Ising model on the trillium lattice, with J₁ and J₂

The infinite trillium lattice has sites (2,1,−1), (0,0,0), (−1,2,1), (1,−1,2), repeated with periods (4,0,0), (0,4,0) and (0,0,4), with metric R² = x² + y² + z². Each site has a spin σ = ±1, and H = Σ J σᵢσⱼ, counting each pair once, with couplings labelled by symmetry class.

class | R² | example | pairs per site
1 | 6 | (2,1,−1) to (0,0,0) | 3
2 | 14 | (0,0,0) to (3,2,1) | 6

Bound the ground-state energy per site, E₀, for (J₁, J₂) = (−1, 1), (1, 1) and (2, −1).

With spatial averages C = ⟨σᵢσⱼ⟩, the energy per site is E = 3J₁C₁ + 6J₂C₂. An inequality that holds in every state of a small cluster can be averaged over all the cluster's symmetry images. That makes it a linear constraint on these moments in any configuration, periodic or not. Below, a, b, c, … are the values on a cluster's sites, in order, and brackets give the classes of their pairs. Each step adds a constraint that the last optimum violates, and minimizes E again. The steps were picked from a wider search, with the final certificate known.

For (−1, 1), E = −3C₁ + 6C₂. Term by term, E ≥ −9 at the moments (C₁, C₂) = (1, −1).
On the equilateral triangle a (1,3,−2), b (0,0,0), c (3,2,1) [all pairs in class 2], ⟨(a+b+c)²⟩ = 3 + 6C₂ ≥ 1, as the sum is odd, so L₁ = 1 + 3C₂ ≥ 0. It was −2 at the last optimum; now linear programming gives E ≥ −5 at (1, −1/3).
On the triangle a (2,1,−1), b (0,0,0), c (−1,2,1) [ab, bc in class 1; ac in 2], (a−b+c)² ≥ 1 gives L₂ = 1 − 2C₁ + C₂ ≥ 0. It was −4/3; now E ≥ −3 at (1/3, −1/3).
The certificate is E + 3 = (3/2)L₁ + (3/2)L₂, in which no term is negative. From above, a search of periodic cells suggests σ = −1 only where y + z ≡ 0, 1, 7 mod 8 (8-site cell). Per cell 8 of 24 and 32 of 48 pairs are antiparallel, which matches the optimum, so E₀ = −3.
Relative to the ordering energy (a uniformly random configuration’s energy minus this one’s), 3, the gap went 200%, 67%, 0, and dropping one constraint reopens it to 100% (L₁) or 67% (L₂). As C₁ = 1/3 + (1/6)L₁ − (1/2)L₂, any configuration within ε of E₀ has 1/3 − (1/3)ε ≤ C₁ ≤ 1/3 + (1/9)ε.

For (1, 1), E = 3C₁ + 6C₂. With L₁ and L₂, E ≥ −5 at (−1, −1/3).
On (−2,1,−1), (0,0,0), (−1,2,1) [all pairs in class 1], (a+b+c)² ≥ 1 gives L₃ = 1 + 3C₁ ≥ 0. It was −2; now E ≥ −3 at (−1/3, −1/3).
The certificate is E + 3 = 2L₁ + L₃. Take σ = −1 only where z ≡ 1 mod 2 (4-site cell). Per cell 8 of 12 and 16 of 24 pairs are antiparallel, which matches the optimum, so E₀ = −3.
Relative to the ordering energy, 3, the gap went 67%, 0, and dropping one constraint reopens it to 133% (L₁) or 67% (L₃). For general couplings the multipliers are 2J₂ on L₁ and J₁ on L₃. Varying J₂ alone, the proof holds for J₂ ≥ 0. Below 0 the structure is beaten by σ = −1 only where 2x + y + z ≡ 0, 5, 7 mod 8 (8-site cell), with moments (−1/3, 1/3).

For (2, −1), E = 6C₁ − 6C₂. With L₁ to L₃, E ≥ −8 at (−1/3, 1).
On (0,0,0), (3,2,1), (1,3,2) [bc in 1; ab, ac in 2], (b+c−a)² ≥ 1 gives L₄ = 1 + C₁ − 2C₂ ≥ 0. It was −4/3; now E ≥ −4 at (−1/3, 1/3).
The certificate is E + 4 = L₃ + 3L₄. Take σ = −1 only where 2x + y + z ≡ 0, 5, 7 mod 8 (8-site cell). Per cell 16 of 24 and 16 of 48 pairs are antiparallel, which matches the optimum, so E₀ = −4.
Relative to the ordering energy, 4, the gap went 100%, 0, and dropping one constraint reopens it to 50% (L₃) or 100% (L₄). For general couplings the multipliers are J₁ + J₂ on L₃ and −3J₂ on L₄. Varying J₂ alone, the proof holds for −2 ≤ J₂ ≤ 0. Below −2 the structure is beaten by σ = +1 everywhere, with moments (1, 1). Above 0 it is beaten by σ = −1 only where z ≡ 1 mod 2 (4-site cell), with moments (−1/3, −1/3).

The searches whose results were kept took 0.7 s.